# Second-order perturbation theory made rigorous with dressed annihilators: 4 electrons in 4 orbitals of the molecule N#[C][Na]

The molecule CNNa (SMILES N#[C][Na]). It lies along z. Bond lengths in Å: N–C 1.15. We keep 4 electrons in 4 localized RHF/6-31G* orbitals, and freeze the other 20. Filled in the mean field: 1 = σ(N–C), 2 = πy(N–C). Empty: 3 = πx*(N–C), 4 = πy*(N–C).

H = Σ h_pq E_pq + ½ Σ (pq|rs) (E_pq E_rs − δ_qr E_ps), where E_pq = a†_p↑ a_q↑ + a†_p↓ a_q↓. It is defined by these rounded integrals, in millihartree, with h_pq = h_qp and (pq|rs) = (qp|rs) = (rs|pq). Any others are zero.
h11 = −3064, h22 = −2000, h33 = −1670, h44 = −1612, h24 = −123
(11|11) = 871, (11|22) = 597, (11|33) = 582, (11|44) = 582, (22|22) = 519, (22|33) = 482, (22|44) = 519, (33|33) = 556, (33|44) = 512, (44|44) = 556
(12|12) = 85, (13|13) = 30, (14|14) = 30, (23|23) = 15, (24|24) = 147, (34|34) = 22
(11|24) = 45, (22|24) = 43, (33|24) = 15, (44|24) = 14
(12|14) = 9

Proved bounds are rounded outwards, and the gaps between them come from the printed numbers. Means, estimates and other approximate numbers below are rounded one at a time, so a list of them can miss its exact total in the last digit, and one that shows as zero may just be small.

The aim is to bound the lowest energy E of 4 electrons from below. The plan, which follows Hastings, is to square operators that annihilate the ground state to first order in the repulsion. Write E12 for E_pq with p = 1 and q = 2, n1 = E11, T12 = E12 + E21, a1 = a_1↑ and |A|² = A†A.

## Normal order about the mean field

The mean-field determinant Φ = |2200⟩ has the energy −6520, which is worked out below. Let i and j run over its filled orbitals and a and b over its empty ones, and count holes and excited electrons by x1 = 2 − n1, x2 = 2 − n2, x3 = n3 and x4 = n4. Then
H = −6520 + F + V + V† + W,
where V = ½ Σ (ia|jb) E_ai E_bj excites two electrons:
V = 15 E31² + 15 E41² + 7.5 E32² + 73.5 E42²
W is the rest of the repulsion, written with operators X_pq (p ≤ q) that give zero on Φ: the de-excitations E_ia, the T_ij and T_ab, and δn_p, which is n_p less its value in Φ. It is Σ (pq|rs) X_pq† X_rs, with a factor ½ on each term in which neither X is a de-excitation. That leaves a one-electron operator F. It is the Fock operator, measured from Φ,
1084 x1 + 372 x2 + 413 x3 + 413 x4 + T24
less the self-repulsion that W gives to a single hole or excited electron, which is ½ Σ_k (ik|kj) or ½ Σ_c (ac|cb), summed over the orbitals on its own side:
F = 606 x1 + 70 x2 + 124 x3 + 124 x4 + T24

## A trial state

H is small enough to diagonalize numerically, so we use the ground state and its energy to choose a short trial state, allowing up to seven configurations and 26 determinants in all. For an upper bound, mix these configurations, where |2200⟩ means a†_1↑ a†_1↓ a†_2↑ a†_2↓ acting on the vacuum, and so on:
φ1 = |2200⟩
φ2 = |2002⟩
φ3 = |0220⟩
The determinant |2200⟩ has the energy −2·3064 − 2·2000 + 871 + 519 + 4·597 − 2·85 = −6520. By the Slater–Condon rules, the lower triangle of ⟨φi|H + 6520|φj⟩ is
φ1: 0
φ2: 147, 863
φ3: 30, 0, 2153
Take ψ = 50 φ1 − 8 φ2 − φ3. Then ⟨ψ|H + 6520|ψ⟩ = −63215 and ⟨ψ|ψ⟩ = 2565, so E ≤ −6520 − 63215/2565 ≤ −6544.6.

For comparison, second-order perturbation theory lowers the energy by Σ (ia|jb)(2 (ia|jb) − (ib|ja))/(ε_a + ε_b − ε_i − ε_j). With the diagonal of the Fock matrix as ε, and one term for each set of orbitals, that is 900/2994 + 900/2994 + 225/1570 + 21609/1570 ≈ 14.5. It is an estimate, and not a bound in either direction.

## Dropping the rest of the repulsion

W gives zero on Φ, so dropping it costs nothing at first order. But it has to be nonnegative, and the factor ½, or the rounding of the integrals, can spoil that. Here W is nonnegative already, but we can still trade terms between it and F. We may add a little of some |X|², and pay for that out of F, using |E_ia|² ≤ x_i + x_a, δn_p² ≤ 2 x_p, and T_pq² ≤ 2 x_p + 2 x_q for two filled or two empty orbitals. Where W has some to spare, it can give to F instead, because an integer q has q² ≥ ±q. We tune these amounts numerically for the best bound, together with the weights of the squares in the next section.

Since the δn add up to zero, δn4 can be eliminated, and an exact Cholesky factorization of the coefficients then shows that
W + δn1² − 4 δn2² − 6 δn4² − 3(δn2 + δn4)² ≥ 0.
Use (δn2 + δn4)² ≥ x2 − x4. The terms after W are at most 2 x1 − 7 x2 − 3 x4, which comes out of F.

## Dressing the annihilators

To first order the ground state is (1 − ½ Σ t_iajb E_ai E_bj) Φ, for some amplitudes t. To that order it is annihilated by a_a + θ_a and by a_i† + θ_i, where
θ_a = Σ t_iajb a_i E_bj (summed over i, j, b) and θ_i = −Σ t_iajb a_a† E_bj (summed over a, j, b).
Square each of these with a weight w_p, and add its partner w_p |θ_p†|², and the same for spin down. The squares contain w_p x_p, which comes out of F. Their cross terms add up to exactly V + V† if
t_iajb = (ia|jb)/(w_i + w_a + w_j + w_b).
What remains is the anticommutator w_p (θ†θ + θθ†), in which the partner has cancelled the terms with six fermion operators. To bound it, expand θ = Σ c_m m, where each m is a different product of three operators that create holes or excited electrons. Each m†m + mm† is at most 1. If m and m′ have no factor in common, m† anticommutes with m′. If they share one or two factors, their cross terms are at most ½ |c c′| or |c c′| times the number of holes and excited electrons in the spin orbitals that they don't share.

The constants add up to the second-order formula with w_a in place of ε_a and −w_i in place of ε_i, so the weights should be as large as F allows. Its coefficients of x, after paying for W, are (604, 77, 124, 127). There are as many holes as excited electrons, so a chemical potential can move any amount from one side to the other. Only the sums w_i + w_a matter, and the tightest limit is about w2 + w3 ≤ 201. It can be worth exceeding a limit, but then the leftover one-electron operator goes negative, and that is paid for below. To avoid that, some must also be kept back for the cross terms, and a term b T_pq between two filled or two empty orbitals needs the amounts kept back from them to have a product of about b² or more. We alternate between tuning and adjusting what is kept back for the cross terms, and stop after three adjustments. Tuning the weights numerically, together with the changes to W, gives
w1 = 625, w2 = 99, w3 = 99, w4 = 99
The second-order formula then gives 900/1448 + 900/1448 + 225/396 + 21609/396 ≈ 56.4.
With Σ for the sum over the two spins, and rounding up,
θ1 = −(30/1448) a3†E31 − (30/1448) a4†E41
625 Σ (θ1†θ1 + θ1θ1†) ≤ 1.1 + 0.3 x3 + 0.3 x4
θ2 = −(15/396) a3†E32 − (147/396) a4†E42
99 Σ (θ2†θ2 + θ2θ2†) ≤ 27.6 + 1.4 x3 + 1.4 x4
θ3 = (30/1448) a1E31 + (15/396) a2E32
99 Σ (θ3†θ3 + θ3θ3†) ≤ 0.4 + 0.1 x1 + 0.1 x2
θ4 = (30/1448) a1E41 + (147/396) a2E42
99 Σ (θ4†θ4 + θ4θ4†) ≤ 27.4 + 0.8 x1 + 0.8 x2

Subtracting all this leaves the one-electron operator
−21.9 x1 − 22.9 x2 + 23.3 x3 + 26.3 x4 + T24
It is zero in Φ. Filling the lowest eigenvectors of its matrix, with their eigenvalues bounded in exact arithmetic, shows that it is never below −0.6. Hence
E ≥ −6520 − 1.1 − 27.6 − 0.4 − 27.4 − 0.6 = −6577.1

The lower bound is at most 32.5 below the upper bound. Evaluating each nonnegative part in ψ shows where that slack lies.

| part | slack |
| --- | --- |
| the squares of the dressed operators | 18.4 |
| their partners | 1.4 |
| the bounds on the anticommutators | 0.3 |
| the dropped W, and the bounds on the terms added to it | 11.6 |
| the leftover one-electron operator | 0.8 |

## Dressing the de-excitations too

The squares would vanish on the ground state, to first order, if their amplitudes were right. But moving the pair from 2 to 4 has t ≈ 0.37, against 0.16 in ψ, because its denominator is too small. The dropped W contains (ia|ia) |E_ia|², which repels the state in which both electrons have moved from i to a. So keep a part k |E_ia|² back from W, and dress it as well. Between the occupations (2, 0) and (0, 2) of i and a, |E_ia|² + t (E_ai² + E_ia²) + 2t² is at least the square 2 (t, 1)ᵀ(t, 1), and elsewhere it is nonnegative. That adds 2k to the denominator D = 2 w_i + 2 w_a of this one amplitude. If all of K = (ia|ia) could be kept, the gain would be K²/D − K²/(D + 2K).

| i → a | K | D | estimated gain |
| --- | --- | --- | --- |
| 1 → 3 | 30 | 1448 | 0.0 |
| 1 → 4 | 30 | 1448 | 0.0 |
| 2 → 3 | 15 | 396 | 0.0 |
| 2 → 4 | 147 | 396 | 23.3 |

But the more is kept, the more it costs to keep the rest of W nonnegative. In this step we consider only the de-excitations whose estimated gains are over 8% of the largest, and at most the first four of those. Try it for 2 → 4. Tuning everything again gives k = 106 for 2 → 4.

Since the δn add up to zero, δn4 can be eliminated, and an exact Cholesky factorization of the coefficients then shows that
W − 106|E24|² + 3 δn2² − 14 δn3² ≥ 0.
Apart from those kept back, the terms after W are at most 6 x2 − 14 x3, which comes out of F.

The weights from the same tuning are
w1 = 633, w2 = 91, w3 = 108, w4 = 91
for which the second-order formula gives 900/1482 + 900/1448 + 225/398 + 21609/576 ≈ 39.3.
With the new denominators in the θ,
633 Σ (θ1†θ1 + θ1θ1†) ≤ 1.1 + 0.3 x3 + 0.3 x4
91 Σ (θ2†θ2 + θ2θ2†) ≤ 12.2 + 0.9 x3 + 0.9 x4
108 Σ (θ3†θ3 + θ3θ3†) ≤ 0.4 + 0.1 x1 + 0.1 x2
91 Σ (θ4†θ4 + θ4θ4†) ≤ 12 + 0.5 x1 + 0.5 x2
106 (|E24|² + (147/576)(E42² + E24²)) ≥ −13.9

Subtracting all this leaves the one-electron operator
−27.6 x1 − 27.6 x2 + 28.8 x3 + 31.8 x4 + T24
It is zero in Φ. Filling the lowest eigenvectors of its matrix, with their eigenvalues bounded in exact arithmetic, shows that it is never below −0.5. Hence
E ≥ −6520 − 1.1 − 12.2 − 0.4 − 12 − 13.9 − 0.5 = −6560.1

The lower bound is at most 15.5 below the upper bound. Evaluating each nonnegative part in ψ shows where that slack lies.

| part | slack |
| --- | --- |
| the squares of the dressed operators | 4.4 |
| their partners | 0.6 |
| the bounds on the anticommutators | 0.3 |
| the dressed E24 | 2.3 |
| the dropped W, and the bounds on the terms added to it | 7.1 |
| the leftover one-electron operator | 0.7 |
| rounding of the total and of the rows above | 0.1 |

## Result

So −6560.1 ≤ E ≤ −6544.6 is proved for this Hamiltonian. The window is 15.5 millihartree wide, against the 24.6 by which the upper bound lies below the mean-field determinant. Diagonalizing in floating point gives E ≈ −6545.1, which isn't part of the proof.

# The same method for 4 electrons in 4 orbitals of the molecule N#[C][Na] with its N–C bond stretched to 1.50 Å

The molecule CNNa (SMILES N#[C][Na]), with its N–C bond stretched from 1.15 to 1.50 Å. It lies along z. We keep 4 electrons in 4 localized RHF/6-31G* orbitals, and freeze the other 20. Filled in the mean field: 1 = σ(N–C), 2 = πy(N–C). Empty: 3 = πx*(N–C), 4 = πy*(N–C).

H = Σ h_pq E_pq + ½ Σ (pq|rs) (E_pq E_rs − δ_qr E_ps), where E_pq = a†_p↑ a_q↑ + a†_p↓ a_q↓. It is defined by these rounded integrals, in millihartree, with h_pq = h_qp and (pq|rs) = (qp|rs) = (rs|pq). Any others are zero.
h11 = −2432, h22 = −1720, h33 = −1609, h44 = −1534, h24 = −119
(11|11) = 735, (11|22) = 507, (11|33) = 512, (11|44) = 512, (22|22) = 457, (22|33) = 432, (22|44) = 465, (33|33) = 514, (33|44) = 473, (44|44) = 514
(12|12) = 51, (13|13) = 21, (14|14) = 21, (23|23) = 14, (24|24) = 155, (34|34) = 20
(11|24) = 37, (22|24) = 49, (33|24) = 3, (44|24) = 1
(12|14) = 3, (23|34) = −1

The aim is to bound the lowest energy E of 4 electrons from below.

## Normal order about the mean field

The mean-field determinant Φ = |2200⟩ has the energy −5186, which is worked out below. Let i and j run over its filled orbitals and a and b over its empty ones, and count holes and excited electrons by x1 = 2 − n1, x2 = 2 − n2, x3 = n3 and x4 = n4. Then
H = −5186 + F + V + V† + W,
where V = ½ Σ (ia|jb) E_ai E_bj excites two electrons:
V = 10.5 E31² + 10.5 E41² + 7 E32² + 77.5 E42²
W is the rest of the repulsion, written with operators X_pq (p ≤ q) that give zero on Φ: the de-excitations E_ia, the T_ij and T_ab, and δn_p, which is n_p less its value in Φ. That leaves a one-electron operator F. It is the Fock operator, measured from Φ,
734 x1 + 300 x2 + 244 x3 + 244 x4 + T24
less the self-repulsion that W gives to a single hole or excited electron, which is ½ Σ_k (ik|kj) or ½ Σ_c (ac|cb), summed over the orbitals on its own side:
F = 341 x1 + 46 x2 − 23 x3 − 23 x4 + T24

## A trial state

H is small enough to diagonalize numerically, so we use the ground state and its energy to choose a short trial state, allowing up to seven configurations and 26 determinants in all. For an upper bound, mix these configurations, where |2↑0↓⟩ means a†_1↑ a†_1↓ a†_2↑ a†_4↓ acting on the vacuum, and so on:
φ1 = |2200⟩
φ2 = |2002⟩
φ3 = |2↑0↓⟩ − |2↓0↑⟩
φ4 = |0220⟩
The determinant |2200⟩ has the energy −2·2432 − 2·1720 + 735 + 457 + 4·507 − 2·51 = −5186. By the Slater–Condon rules, the lower triangle of ⟨φi|H + 5186|φj⟩ is
φ1: 0
φ2: 155, 509
φ3: 2, −94, 778
φ4: 21, 0, 0, 1199
Take ψ = 50 φ1 − 14 φ2 − 2 φ3 − φ4. Then ⟨ψ|H + 5186|ψ⟩ = −120689 and ⟨ψ|ψ⟩ = 2705, so E ≤ −5186 − 120689/2705 ≤ −5230.6.

For comparison, second-order perturbation theory lowers the energy by Σ (ia|jb)(2 (ia|jb) − (ib|ja))/(ε_a + ε_b − ε_i − ε_j). With the diagonal of the Fock matrix as ε, and one term for each set of orbitals, that is 441/1956 + 441/1956 + 196/1088 + 24025/1088 ≈ 22.7.

## Dropping the rest of the repulsion

W gives zero on Φ, so dropping it costs nothing at first order. But it has to be nonnegative, and the factor ½, or the rounding of the integrals, can spoil that. Here W is nonnegative already, but we can still trade terms between it and F. We may add a little of some |X|², and pay for that out of F, using |E_ia|² ≤ x_i + x_a, δn_p² ≤ 2 x_p, and T_pq² ≤ 2 x_p + 2 x_q for two filled or two empty orbitals. Where W has some to spare, it can give to F instead, because an integer q has q² ≥ ±q.

Since the δn add up to zero, δn4 can be eliminated, and an exact Cholesky factorization of the coefficients then shows that
W − 5 δn4² − 27(δn2 + δn4)² ≥ 0.
Use (δn2 + δn4)² ≥ x2 − x4. The terms after W are at most −27 x2 + 22 x4, which comes out of F.

## Dressing the annihilators

The constants add up to the second-order formula with w_a in place of ε_a and −w_i in place of ε_i, so the weights should be as large as F allows. Its coefficients of x, after paying for W, are (341, 73, −23, −45). Only the sums w_i + w_a matter, and the tightest limit is about w2 + w4 ≤ 28. It can be worth exceeding a limit, but then the leftover one-electron operator goes negative, and that is paid for below. Tuning the weights numerically, together with the changes to W, gives
w1 = 252, w2 = 38, w3 = 60, w4 = 38
The second-order formula then gives 441/624 + 441/580 + 196/196 + 24025/152 ≈ 160.5.
With Σ for the sum over the two spins, and rounding up,
θ1 = −(21/624) a3†E31 − (21/580) a4†E41
252 Σ (θ1†θ1 + θ1θ1†) ≤ 1.3 + 0.4 x3 + 0.4 x4
θ2 = −(14/196) a3†E32 − (155/152) a4†E42
38 Σ (θ2†θ2 + θ2θ2†) ≤ 79.5 + 2.8 x3 + 2.8 x4
θ3 = (21/624) a1E31 + (14/196) a2E32
60 Σ (θ3†θ3 + θ3θ3†) ≤ 0.8 + 0.2 x1 + 0.2 x2
θ4 = (21/580) a1E41 + (155/152) a2E42
38 Σ (θ4†θ4 + θ4θ4†) ≤ 79.2 + 1.5 x1 + 1.5 x2

Subtracting all this leaves the one-electron operator
87.3 x1 + 33.3 x2 − 86.2 x3 − 86.2 x4 + T24
It is zero in Φ. Filling the lowest eigenvectors of its matrix, with their eigenvalues bounded in exact arithmetic, shows that it is never below −105.9. Hence
E ≥ −5186 − 1.3 − 79.5 − 0.8 − 79.2 − 105.9 = −5452.7

The lower bound is at most 222.1 below the upper bound.

| part | slack |
| --- | --- |
| the squares of the dressed operators | 78.9 |
| their partners | 11.5 |
| the bounds on the anticommutators | 1.6 |
| the dropped W, and the bounds on the terms added to it | 32.1 |
| the leftover one-electron operator | 98.0 |

## Dressing the de-excitations too

The squares would vanish on the ground state, to first order, if their amplitudes were right. But moving the pair from 2 to 4 has t ≈ 1.0, against 0.28 in ψ, because its denominator is too small. So keep a part k |E_ia|² back from W, and dress it as well.

| i → a | K | D | estimated gain |
| --- | --- | --- | --- |
| 1 → 3 | 21 | 624 | 0.0 |
| 1 → 4 | 21 | 580 | 0.1 |
| 2 → 3 | 14 | 196 | 0.1 |
| 2 → 4 | 155 | 152 | 106.1 |

Try it for 2 → 4. Tuning everything again gives k = 83 for 2 → 4.

Since the δn add up to zero, δn4 can be eliminated, and an exact Cholesky factorization of the coefficients then shows that
W − 83|E24|² + 13 δn2² − 49 δn1² − 28(δn2 + δn4)² ≥ 0.
Use (δn2 + δn4)² ≥ x2 − x4. Apart from those kept back, the terms after W are at most −49 x1 − 2 x2 + 28 x4, which comes out of F.

The weights from the same tuning are
w1 = 336, w2 = 1, w3 = 28, w4 = 1
for which the second-order formula gives 441/728 + 441/674 + 196/58 + 24025/170 ≈ 146.0.
With the new denominators in the θ,
336 Σ (θ1†θ1 + θ1θ1†) ≤ 1.3 + 0.4 x3 + 0.4 x4
1 Σ (θ2†θ2 + θ2θ2†) ≤ 1.8 + 0.3 x3 + 0.3 x4
28 Σ (θ3†θ3 + θ3θ3†) ≤ 3.4 + 0.2 x1 + 0.2 x2
1 Σ (θ4†θ4 + θ4θ4†) ≤ 1.7 + 0.1 x1 + 0.1 x2
83 (|E24|² + (155/170)(E42² + E24²)) ≥ −138

Subtracting all this leaves the one-electron operator
53.7 x1 + 46.7 x2 − 51.7 x3 − 52.7 x4 + T24
It is zero in Φ. Filling the lowest eigenvectors of its matrix, with their eigenvalues bounded in exact arithmetic, shows that it is never below −12.4. Hence
E ≥ −5186 − 1.3 − 1.8 − 3.4 − 1.7 − 138 − 12.4 = −5344.6

The lower bound is at most 114.0 below the upper bound.

| part | slack |
| --- | --- |
| the squares of the dressed operators | 5.3 |
| their partners | 0.2 |
| the bounds on the anticommutators | 0.7 |
| the dressed E24 | 72.2 |
| the dropped W, and the bounds on the terms added to it | 24.1 |
| the leftover one-electron operator | 11.4 |
| rounding of the total and of the rows above | 0.1 |

## Result

So −5344.6 ≤ E ≤ −5230.6 is proved for this Hamiltonian. The window is 114.0 millihartree wide, against the 44.6 by which the upper bound lies below the mean-field determinant. Diagonalizing in floating point gives E ≈ −5230.9, which isn't part of the proof.

# The same method for one C–C π bond and one C–H σ bond of methylenecyclobutane with its H6–C1–C2–C3 dihedral at 0°

Methylenecyclobutane (C₅H₈, SMILES C=C1CCC1, with its heavy atoms numbered from the left), with its H6–C1–C2–C3 dihedral at 0°. Bond lengths in Å: C1–C2 1.32; C3–H9 1.09. We keep 4 electrons in 4 localized RHF/6-31G orbitals, and freeze the other 34. Filled in the mean field: 1 = σ(C3–H9), 2 = π(C1–C2). Empty: 3 = π*(C1–C2), 4 = σ*(C3–H9).

H = Σ h_pq E_pq + ½ Σ (pq|rs) (E_pq E_rs − δ_qr E_ps), where E_pq = a†_p↑ a_q↑ + a†_p↓ a_q↓. It is defined by these rounded integrals, in units of 5 millihartree, with h_pq = h_qp and (pq|rs) = (qp|rs) = (rs|pq). Any others are zero.
h11 = −354, h22 = −251, h33 = −189, h44 = −177, h12 = 6, h13 = 3, h14 = −8, h23 = 16, h24 = 3, h34 = −9
(11|11) = 136, (11|22) = 44, (11|33) = 46, (11|44) = 127, (22|22) = 91, (22|33) = 93, (22|44) = 43, (33|33) = 102, (33|44) = 46, (44|44) = 128
(13|13) = 1, (14|14) = 32, (23|23) = 28, (34|34) = 1
(11|12) = 2, (11|13) = −7, (11|23) = −8, (11|24) = −4, (11|34) = −2, (22|12) = −1, (22|13) = 3, (22|14) = 4, (22|23) = 1, (22|24) = 3, (33|12) = −1, (33|13) = 4, (33|14) = 6, (33|23) = −4, (33|24) = 3, (44|12) = 2, (44|13) = −7, (44|14) = −2, (44|23) = −8, (44|24) = −4, (44|34) = −2
(12|14) = −2, (12|23) = 2, (14|23) = −2, (14|24) = 1, (14|34) = −3, (23|24) = 1, (23|34) = 2

The aim is to bound the lowest energy E of 4 electrons from below.

## Normal order about the mean field

The mean-field determinant Φ = |2200⟩ has the energy −807, which is worked out below. Let i and j run over its filled orbitals and a and b over its empty ones, and count holes and excited electrons by x1 = 2 − n1, x2 = 2 − n2, x3 = n3 and x4 = n4. Then
H = −807 + F + V + V† + W,
where V = ½ Σ (ia|jb) E_ai E_bj excites two electrons:
V = 0.5 E31² + 16 E41² − 2 E41E32 + E41E42 + 14 E32² + E32E42
W is the rest of the repulsion, written with operators X_pq (p ≤ q) that give zero on Φ: the de-excitations E_ia, the T_ij and T_ab, and δn_p, which is n_p less its value in Φ. That leaves a one-electron operator F. It is the Fock operator, measured from Φ,
130 x1 + 72 x2 + 60 x3 + 131 x4 + 7 T12 + T23 − 14 T34
less the self-repulsion that W gives to a single hole or excited electron, which is ½ Σ_k (ik|kj) or ½ Σ_c (ac|cb), summed over the orbitals on its own side:
F = 62 x1 + 26.5 x2 + 8.5 x3 + 66.5 x4 + 7.5 T12 + T23 − 13 T34

## A trial state

H is small enough to diagonalize numerically, so we use the ground state and its energy to choose a short trial state, allowing up to seven configurations and 26 determinants in all. For an upper bound, mix these configurations, where |20↑↓⟩ means a†_1↑ a†_1↓ a†_3↑ a†_4↓ acting on the vacuum, and so on:
φ1 = |2200⟩
φ2 = |2020⟩
φ3 = |0202⟩
φ4 = |0022⟩
φ5 = |20↑↓⟩ − |20↓↑⟩
φ6 = |2↑↓0⟩ − |2↓↑0⟩
The determinant |2200⟩ has the energy −2·354 − 2·251 + 136 + 91 + 4·44 = −807. By the Slater–Condon rules, the lower triangle of ⟨φi|H + 807|φj⟩ is
φ1: 0
φ2: 28, 141
φ3: 32, 0, 342
φ4: 0, 32, 28, 487
φ5: 2, −26, 0, 0, 458
φ6: 2, −8, 0, 0, 4, 190
Take ψ = 100 φ1 − 19 φ2 − 9 φ3 + 2 φ4 − φ5 − 2 φ6. Then ⟨ψ|H + 807|ψ⟩ = −88451 and ⟨ψ|ψ⟩ = 10456, so E ≤ −807 − 88451/10456 ≤ −815.45.

For comparison, second-order perturbation theory lowers the energy by Σ (ia|jb)(2 (ia|jb) − (ib|ja))/(ε_a + ε_b − ε_i − ε_j). With the diagonal of the Fock matrix as ε, and one term for each set of orbitals, that is 1/380 + 16/393 + 1024/522 + 2/464 + 784/264 + 2/335 ≈ 4.99.

## Dropping the rest of the repulsion

W gives zero on Φ, so dropping it costs nothing at first order. But it has to be nonnegative, and the factor ½, or the rounding of the integrals, can spoil that. Here δn4² has the coefficient 64, |E24|² has 0 and each of their cross terms −4, whose square is more than the product. Add a little of some |X|², and pay for that out of F, using |E_ia|² ≤ x_i + x_a, δn_p² ≤ 2 x_p, and T_pq² ≤ 2 x_p + 2 x_q for two filled or two empty orbitals. Where W has some to spare, it can give to F instead, because an integer q has q² ≥ ±q.

Since the δn add up to zero, δn4 can be eliminated, and an exact Cholesky factorization of the coefficients then shows that
W + 0.6 δn4² + 0.8 T12² + 2.3|E13|² + 1.8|E24|² + 0.7 T34² − 2.6 δn1² − 0.5 δn2² ≥ 0.
The terms after W are at most 1.3 x1 + 2.9 x2 + 3.7 x3 + 4.4 x4, which comes out of F.

## Dressing the annihilators

The constants add up to the second-order formula with w_a in place of ε_a and −w_i in place of ε_i, so the weights should be as large as F allows. Its coefficients of x, after paying for W, are (60.7, 23.6, 4.8, 62.1). Only the sums w_i + w_a matter, and the tightest limit is about w2 + w3 ≤ 28.4. It can be worth exceeding a limit, but then the leftover one-electron operator goes negative, and that is paid for below. Tuning the weights numerically, together with the changes to W, gives
w1 = 28, w2 = 9.5, w3 = 9.5, w4 = 34
The second-order formula then gives 1/75 + 16/81 + 1024/124 + 2/105.5 + 784/38 + 2/62.5 ≈ 29.15.
With Σ for the sum over the two spins, and rounding up,
θ1 = −(1/75) a3†E31 − (32/124) a4†E41 + (2/81) a4†E32 − (1/105.5) a4†E42
28 Σ (θ1†θ1 + θ1θ1†) ≤ 3.82 + 0.26 x1 + 0.28 x2 + 0.32 x3 + 0.3 x4
θ2 = (2/81) a3†E41 − (28/38) a3†E32 − (1/62.5) a3†E42 − (1/105.5) a4†E41 − (1/62.5) a4†E32
9.5 Σ (θ2†θ2 + θ2θ2†) ≤ 10.36 + 0.19 x1 + 0.19 x2 + 0.41 x3 + 0.42 x4
θ3 = (1/75) a1E31 − (2/81) a2E41 + (28/38) a2E32 + (1/62.5) a2E42
9.5 Σ (θ3†θ3 + θ3θ3†) ≤ 10.35 + 0.29 x1 + 0.28 x2 + 0.29 x3 + 0.3 x4
θ4 = (32/124) a1E41 − (2/81) a1E32 + (1/105.5) a1E42 + (1/105.5) a2E41 + (1/62.5) a2E32
34 Σ (θ4†θ4 + θ4θ4†) ≤ 4.65 + 0.42 x1 + 0.45 x2 + 0.28 x3 + 0.24 x4

Subtracting all this leaves the one-electron operator
31.54 x1 + 12.9 x2 − 6 x3 + 26.84 x4 + 7.5 T12 + T23 − 13 T34
It is zero in Φ. Filling the lowest eigenvectors of its matrix, with their eigenvalues bounded in exact arithmetic, shows that it is never below −2.08. Hence
E ≥ −807 − 3.82 − 10.36 − 10.35 − 4.65 − 2.08 = −838.26

The lower bound is at most 22.81 below the upper bound.

| part | slack |
| --- | --- |
| the squares of the dressed operators | 14.64 |
| their partners | 0.79 |
| the bounds on the anticommutators | 0.27 |
| the dropped W, and the bounds on the terms added to it | 3.73 |
| the leftover one-electron operator | 3.37 |
| rounding of the total and of the rows above | 0.01 |

## Dressing the de-excitations too

The squares would vanish on the ground state, to first order, if their amplitudes were right. But moving the pair from 2 to 3 has t ≈ 0.74, against 0.19 in ψ, because its denominator is too small. So keep a part k |E_ia|² back from W, and dress it as well.

| i → a | K | D | estimated gain |
| --- | --- | --- | --- |
| 1 → 3 | 1 | 75 | 0.00 |
| 1 → 4 | 32 | 124 | 2.81 |
| 2 → 3 | 28 | 38 | 12.29 |

Try it for 1 → 4 and 2 → 3. Tuning everything again gives k = 9.2 for 1 → 4 and k = 15.2 for 2 → 3.

Since the δn add up to zero, δn4 can be eliminated, and an exact Cholesky factorization of the coefficients then shows that
W − 9.2|E14|² − 15.2|E23|² + 1.1 δn3² + 1.9 T12² + 2.1|E13|² + 1.8|E24|² + 1.6 T34² − 1.2 δn1² ≥ 0.
Apart from those kept back, the terms after W are at most 4.7 x1 + 5.6 x2 + 7.5 x3 + 5 x4, which comes out of F.

The weights from the same tuning are
w1 = 27, w2 = 5.4, w3 = 5.4, w4 = 39
for which the second-order formula gives 1/64.8 + 16/76.8 + 1024/150.4 + 2/110.4 + 784/52 + 2/55.2 ≈ 22.16.
With the new denominators in the θ,
27 Σ (θ1†θ1 + θ1θ1†) ≤ 2.54 + 0.22 x1 + 0.24 x2 + 0.28 x3 + 0.26 x4
5.4 Σ (θ2†θ2 + θ2θ2†) ≤ 3.16 + 0.09 x1 + 0.09 x2 + 0.19 x3 + 0.2 x4
5.4 Σ (θ3†θ3 + θ3θ3†) ≤ 3.16 + 0.14 x1 + 0.13 x2 + 0.14 x3 + 0.14 x4
39 Σ (θ4†θ4 + θ4θ4†) ≤ 3.68 + 0.42 x1 + 0.44 x2 + 0.29 x3 + 0.25 x4
9.2 (|E14|² + (32/150.4)(E41² + E14²)) ≥ −0.84
15.2 (|E23|² + (28/52)(E32² + E23²)) ≥ −8.82

Subtracting all this leaves the one-electron operator
29.43 x1 + 14.6 x2 − 5.3 x3 + 21.65 x4 + 7.5 T12 + T23 − 13 T34
It is zero in Φ. Filling the lowest eigenvectors of its matrix, with their eigenvalues bounded in exact arithmetic, shows that it is never below −1.04. Hence
E ≥ −807 − 2.54 − 3.16 − 3.16 − 3.68 − 0.84 − 8.82 − 1.04 = −830.24

The lower bound is at most 14.79 below the upper bound.

| part | slack |
| --- | --- |
| the squares of the dressed operators | 4.73 |
| their partners | 0.27 |
| the bounds on the anticommutators | 0.20 |
| the dressed E14 | 0.29 |
| the dressed E23 | 3.90 |
| the dropped W, and the bounds on the terms added to it | 3.01 |
| the leftover one-electron operator | 2.38 |
| rounding of the total and of the rows above | 0.01 |

## Result

So −830.24 ≤ E ≤ −815.45 is proved for this Hamiltonian. The window is 14.79 wide (about 74 millihartree), against the 8.45 by which the upper bound lies below the mean-field determinant. Diagonalizing in floating point gives E ≈ −815.56, which isn't part of the proof.